Lowest level of a tetromino with repulsive, hard and free walls

· A B
C D ·

In the union of these 4 unit squares, a particle has the energy ∫|∇ψ|² + ∮αψ², so that ∂ψ/∂n + αψ = 0 on the boundary. Here α = 0 (free, or Neumann) along the right of B; α = ∞ (hard, ψ = 0) along the bottom of B; and α = 5 on every other wall. Bound the lowest eigenvalue λ, in the continuum. Then bound the probabilities of some well-occupied squares.

Bounds, including those on probabilities, are rounded outwards (lower ones down, upper ones up). Gaps and the probabilities' ranges come from the printed bounds.

Along a straight run of squares, the energy per unit probability is at least the lowest level of an interval with the same length and end coefficients.

direction | runs | length | α at the ends | level ≥
along x | AB | 2 | 0, 5 | 0.51
along x | CD | 2 | 5, 5 | 1.72
along y | AD | 2 | 5, 5 | 1.72
along y | B | 1 | 5, ∞ | 7.04
along y | C | 1 | 5, 5 | 5.21

No square's two runs are cheaper than A's, so slicing gives λ ≥ 2.23.

From above, try a piecewise bilinear ψ with these corner values:

 ·  0  6  0
 3 20  0  0
 4 15  4  ·

Summed over A to D, ∫|∇ψ|² = (1264 + 144 + 1236 + 1524)/6 = 2084/3 and ∫ψ² = (1984 + 144 + 4578 + 4164)/36 = 5435/18. The integral of ψ² is 532 where α = 5. So λ ≤ 60384/5435 ≤ 11.12.

Hersch's method gives each shared edge its own number p, and adds p∫ψ² over that edge to the energy on one side and −p∫ψ² on the other, which changes nothing in total. Each square then separates into intervals with these Robin coefficients at their ends (α at walls), and λ is at least the lowest square's level. The table gives each interval's two coefficients and its ground state, with rounded constants and coordinates measured within the square, and adds up the exact levels, each rounded down.

square | x ends: ground state | y ends: ground state | level ≥
A | (5, 1.3): sin(1.84x + 0.35) | (−0.1, 5): sin(1.25(1−y) + 0.24) | 3.36 + 1.55 = 4.91
B | (−1.3, 0): cosh(1.45(1−x)) | (∞, 5): sin(2.65y) | −2.11 + 7.04 = 4.93
C | (5, −0.9): sinh(0.412x + 0.083) | (5, 5): sin(2.28y + 0.43) | −0.18 + 5.21 = 5.03
D | (0.9, 5): sin(1.72(1−x) + 0.33) | (5, 0.1): sin(1.38y + 0.27) | 2.96 + 1.89 = 4.85

Hence λ ≥ 4.85, set by D. Subdividing tightens this. Each row below uses the optimal p on its grid for the lower bound, and Rayleigh–Ritz with piecewise biquadratic functions for the upper one. Graded parts grow as 1:3:5:… from both ends.

parts per side | numbers p | functions | lower | upper | gap/upper | time
1 | 3 | 24 | 4.91 | 5.62 | 13% | 8 ms
2 equal | 22 | 80 | 5.11 | 5.53 | 7.6% | 10 ms
4 graded | 108 | 288 | 5.26 | 5.44 | 3.3% | 20 ms
8 graded | 472 | 1088 | 5.338 | 5.408 | 1.3% | 60 ms
16 graded | 1968 | 4224 | 5.369 | 5.398 | 0.54% | 0.2 s

Add a potential ±v where the ground state has probability P. As a trial state it gives λ(±v) ≤ λ ± vP, so with λ ≤ 5.398, Hersch's lower bounds on λ(+v) and λ(−v) confine P.

place | v | λ(+v) ≥ | λ(−v) ≥ | proved range of P | best trial state
D | 1 | 5.730 | 4.912 | 33.2% to 48.6% | 41.1%
A | 1 | 5.650 | 4.991 | 25.2% to 40.7% | 32.4%
C | 1 | 5.500 | 5.159 | 10.2% to 23.9% | 17.1%
B | 1 | 5.435 | 5.229 | 3.7% to 16.9% | 9.4%